Uncertainty principles compared for a quadratic-plus-quartic potential in two dimensions

(a) A particle in two dimensions has H = −∇² + V with V = 2r⁴ − r²/4 (ħ²/2m = 1). E₀ is its lowest energy with angular momentum ℓ = 1. Find which inequalities for the kinetic energy T bound E₀, and how well.
(b) As in (a), with V = 2r⁴ − 4r².

Bounds are rounded outwards (lower ones down, upper ones up). Gaps and percentages come from the rounded numbers as printed.

(a) Writing ψ = re^(iθ)f(r) makes f a radial function in 4 dimensions, with ∇²f = f″ + 3f′/r and weight r³.

The radial field r^q has divergence (q + 3)r^(q − 1), so Cauchy–Schwarz gives 4T⟨r^(2q)⟩ ≥ (q + 3)²⟨r^(q − 1)⟩². The power means ⟨r^k⟩^(1/k) grow with k.

Hardy, q = −1. T ≥ ⟨1/r²⟩, so H ≥ U = 2r⁴ − r²/4 + 1/r², and
  r²(U − 11/5) = 2r⁶ − r⁴/4 − 11r²/5 + 1 = 2r²(r² − 5/8)² + (9/4)(r² − 2/3)² + 3r²/160 ≥ 0
gives E₀ ≥ 11/5 = 2.2.

Coulomb, q = 0. With s = 1/⟨1/r⟩, T ≥ 9/(4s²). But ⟨r²⟩ ≥ s² points the wrong way for −r²/4, so the minimum of 2s⁴ − s²/4 + 9/(4s²), about 3.880, is not shown to be a bound.

Heisenberg, q = 1. With s = √⟨r²⟩, T ≥ 4/s², while ⟨r⁴⟩ ≥ s⁴ and ⟨r²⟩ = s². So ⟨H⟩ ≥ F = 2s⁴ − s²/4 + 4/s², and
  s²(F − 86/15) = 2s⁶ − s⁴/4 − 86s²/15 + 4 = (s² − 1)²(2s² + 44/15) + (49/60)(s² − 8/7)² ≥ 0
gives E₀ ≥ 86/15 > 5.733.

Upper bound. The mean energy of any trial state is at least E₀. The state f = e^(−ar²/2) has ⟨rⁿ⁺²⟩/⟨rⁿ⟩ = (n + 4)/(2a), and kinetic energy 2a. So ⟨H⟩ = 2a + 12/a² − 1/(2a), which has a minimum near a = 2.25, and a = 7/3 gives E₀ ≤ 14/3 + 108/49 − 3/14 = 1957/294 < 6.657.

A more flexible state does better. Take f = (1 + 2r²/3)φ with φ = e^(−3r²/2), so that f′/φ = −2r³ − 5r/3. Averaging over the normalized φ², ⟨rⁿ⁺²⟩/⟨rⁿ⟩ = (n + 4)/6, so ⟨r²⟩ = 2/3, ⟨r⁴⟩ = 2/3, ⟨r⁶⟩ = 8/9 and ⟨r⁸⟩ = 40/27. Then
  norm = ⟨4r⁴/9 + 4r²/3 + 1⟩ = 8/27 + 8/9 + 1 = 59/27
  kinetic = ⟨4r⁶ + 20r⁴/3 + 25r²/9⟩ = 32/9 + 40/9 + 50/27 = 266/27
  potential = ⟨8r⁸/9 + 23r⁶/9 + 5r⁴/3 − r²/4⟩ = 320/243 + 184/81 + 10/9 − 1/6 = 2203/486
and E₀ ≤ (266/27 + 2203/486)/(59/27) = 6991/1062 < 6.583.

So 5.733 ≤ E₀ ≤ 6.583, a gap of 13% of the height above the bottom of the well (6.58). Numerically (uncertified) E₀ ≈ 6.5708. On the same scale the lower bounds 2.200 and 5.733 miss it by 66% and 13%, and the upper bounds 6.657 and 6.583 by 1.3% and 0.19%.

(b) Hardy, q = −1. T ≥ ⟨1/r²⟩, so H ≥ U = 2r⁴ − 4r² + 1/r², and
  r²(U + 9/8) = 2r⁶ − 4r⁴ + 9r²/8 + 1 = 2r²(r² − 5/4)² + (r² − 1)² ≥ 0
gives E₀ ≥ −9/8 > −1.13.

Coulomb, q = 0. With s = 1/⟨1/r⟩, T ≥ 9/(4s²). But ⟨r²⟩ ≥ s² points the wrong way for −4r², so the minimum of 2s⁴ − 4s² + 9/(4s²), about −0.09067, is not shown to be a bound.

Heisenberg, q = 1. With s = √⟨r²⟩, T ≥ 4/s², while ⟨r⁴⟩ ≥ s⁴ and ⟨r²⟩ = s². So ⟨H⟩ ≥ F = 2s⁴ − 4s² + 4/s², and
  s²(F − 9/8) = 2s⁶ − 4s⁴ − 9s²/8 + 4 = 2s²(s² − 3/2)² + 2(s² − 45/32)² + 23/512 ≥ 0
gives E₀ ≥ 9/8 > 1.12.

Upper bound. The state f = e^(−ar²/2) has ⟨rⁿ⁺²⟩/⟨rⁿ⟩ = (n + 4)/(2a), and kinetic energy 2a. So ⟨H⟩ = 2a + 12/a² − 8/a, which has a minimum near a = 1.72, and a = 5/3 gives E₀ ≤ 10/3 + 108/25 − 24/5 = 214/75 < 2.86.

A more flexible state does better. Take f = (1 + 3r²/2)φ with φ = e^(−5r²/4), so that f′/φ = r/2 − 15r³/4. Averaging over the normalized φ², ⟨rⁿ⁺²⟩/⟨rⁿ⟩ = (n + 4)/5, so ⟨r²⟩ = 4/5, ⟨r⁴⟩ = 24/25, ⟨r⁶⟩ = 192/125 and ⟨r⁸⟩ = 384/125. Then
  norm = ⟨9r⁴/4 + 3r² + 1⟩ = 54/25 + 12/5 + 1 = 139/25
  kinetic = ⟨225r⁶/16 − 15r⁴/4 + r²/4⟩ = 108/5 − 18/5 + 1/5 = 91/5
  potential = ⟨9r⁸/2 − 3r⁶ − 10r⁴ − 4r²⟩ = 1728/125 − 576/125 − 48/5 − 16/5 = −448/125
and E₀ ≤ (91/5 − 448/125)/(139/25) = 1827/695 < 2.63.

So 1.12 ≤ E₀ ≤ 2.63, a gap of 33% of the height above the bottom of the well (4.59). Numerically (uncertified) E₀ ≈ 2.593. On the same scale the lower bounds −1.13 and 1.12 miss it by 81% and 32%, and the upper bounds 2.86 and 2.63 by 5.8% and 0.81%.